The mixture A₅B₅C₄ in a one-dimensional trap, with contact forces

Five bosons A of mass 2, five bosons B of mass 1 and four bosons C of mass 1 move in ℝ, each with p²/2m + ½mx² (ħ = ω = 1). A pair at distance r has V = 0.1δ(r) for AA, V = 0.1δ(r) for AB, V = 0.1δ(r) for AC, V = −0.2δ(r) for BB, V = 0.2δ(r) for BC and V = 0 for CC. E is the ground-state energy.

Bounds, including those on the pairs' levels, are rounded outwards (lower ones down, upper ones up). The gap and percentages come from the printed numbers.

The total mass is 10 + 5 + 4 = 19. Post's identity makes H − 1/2 a sum of pair terms ½wp² + ½kr² + V, with k = mm′/19 and w = (m + m′)²/(19mm′). For gδ(r) the lowest level is η√(wk), where 2Γ(¾ − η/2)/Γ(¼ − η/2) = −γ and γ = g/(w³k)^¼.
pair | number | k | w | √(wk) | γ | η | level ≥
AA | 10 | 4/19 | 4/19 | 0.2105 | 0.4750 | 0.7239 | 0.1523
AB | 25 | 2/19 | 9/38 | 0.1579 | 0.5171 | 0.7400 | 0.1168
AC | 20 | 2/19 | 9/38 | 0.1579 | 0.5171 | 0.7400 | 0.1168
BB | 10 | 1/19 | 4/19 | 0.10526 | −1.3435 | −0.79409 | −0.0836
BC | 20 | 1/19 | 4/19 | 0.1053 | 1.3435 | 0.9731 | 0.1024
CC | 6 | 1/19 | 4/19 | 0.1053 | 0 | 0.5000 | 0.0526
So E ≥ 0.5 + 10 × 0.1523 + 25 × 0.1168 + 20 × 0.1168 − 10 × 0.0836 + 20 × 0.1024 + 6 × 0.0526 = 8.8066.

The internal kinetic energy of A₅, B₅ and C₄ can be reshared, since any normalized mix of pᵢ − P/N, pⱼ − P′/N′ and two species' relative momentum is conjugate to r, with P and P′ their total momenta. A share s from N bosons of total mass M gives like pairs w = 4s/M, and n unlike pairs √w = Σ√(s(N − 1)²/Mn) + √((M + M′)²/19MM′n). A gives 0.52 (was 10/19) to AA, 0.27 (was 5/19) to AB and 0.21 (was 4/19) to AC; B gives 0.25 (was 10/19) to AB, 0.6 (was 5/19) to BB and 0.15 (was 4/19) to BC; C gives 0.44 (was 10/19) to AC, 0.34 (was 5/19) to BC and 0.22 (was 4/19) to CC (80 ms to optimize).
pair | w, rounded down | √(wk) | γ | η | level ≥
AA | 0.52 × 2/5 ≥ 0.20800 | 0.2093 | 0.47932 | 0.7256 | 0.1518
AB | [√(0.27 × 8/125) + √(0.25 × 16/125) + √(9/950)]² ≥ 0.16619 | 0.13226 | 0.6745 | 0.79596 | 0.1052
AC | [√(0.21 × 2/25) + √(0.44 × 9/80) + √(49/3800)]² ≥ 0.21683 | 0.15108 | 0.5525 | 0.75319 | 0.1137
BB | 0.6 × 4/5 ≥ 0.48000 | 0.1589 | −0.7241 | −0.0461 | −0.0074
BC | [√(0.15 × 4/25) + √(0.34 × 9/80) + √(81/7600)]² ≥ 0.20587 | 0.1041 | 1.3662 | 0.9778 | 0.1017
CC | 0.22 × 1 ≥ 0.22000 | 0.1076 | 0 | 0.5000 | 0.0538
Now E ≥ 0.5 + 10 × 0.1518 + 25 × 0.1052 + 20 × 0.1137 − 10 × 0.0074 + 20 × 0.1017 + 6 × 0.0538 = 9.2048.

From above take exp(−½Σar²), with a = 0.17 for AA, 0.078 for AB, 0.084 for AC, 0.1 for BB, 0.017 for BC and 0.058 for CC. A pair has ⟨r²⟩ = (1/2)R and ⟨δ⟩ = 1/√(πR), where R is its resistance in a network of conductances a. Modes within A have stiffness 5 × 0.17 + 5 × 0.078 + 4 × 0.084 = 1.576, within B have stiffness 5 × 0.078 + 5 × 0.1 + 4 × 0.017 = 0.958 and within C have stiffness 5 × 0.084 + 5 × 0.017 + 4 × 0.058 = 0.737. Energies are rounded up.
pair | R | (1/4)a(1/m + 1/m′) | (1/4)kR | ⟨V⟩ | all such pairs
AA | 2/1.576 ≈ 1.269 | 0.0425 | 0.0668 | 0.0501 | 1.5940
AB | (4/5)/1.576 + (4/5)/0.958 + 1/2.233 ≈ 1.791 | 0.0293 | 0.0472 | 0.0422 | 2.9675
AC | (4/5)/1.576 + (3/4)/0.737 + 1/1.970 ≈ 2.033 | 0.0315 | 0.0535 | 0.0396 | 2.4920
BB | 2/0.958 ≈ 2.088 | 0.0500 | 0.0275 | −0.0780 | −0.0050
BC | (4/5)/0.958 + (3/4)/0.737 + 1/1.242 ≈ 2.658 | 0.0085 | 0.0350 | 0.0693 | 2.2560
CC | 2/0.737 ≈ 2.714 | 0.0290 | 0.0358 | 0 | 0.3888
With the centre of mass, E ≤ 10.1933.

So 9.2048 ≤ E ≤ 10.1933. The gap 0.9885 is 22% of the trial state's Σ|⟨V⟩| = 4.51, and resharing closed 29% of Post's. Gaussians of the unrounded widths overshoot the reshared levels by totals of 0.0608 for AA, 0.1851 for AB, 0.1213 for AC, 0.1438 for BB, 0.4393 for BC and 0.0136 for CC, leaving 0.0246 for the trial state's extra kinetic energy and rounding. Repulsion wins, as E is above the free 7.

Changing only AB gives:
V for AB | A's share to AB | Post | reshared | upper
−0.1δ(r) | 0.5 | 6.444 | 6.784 | 7.902
0.05δ(r) | 0.26 | 8.379 | 8.780 | 9.647
0.2δ(r) | 0.34 | 9.444 | 9.806 | 11.203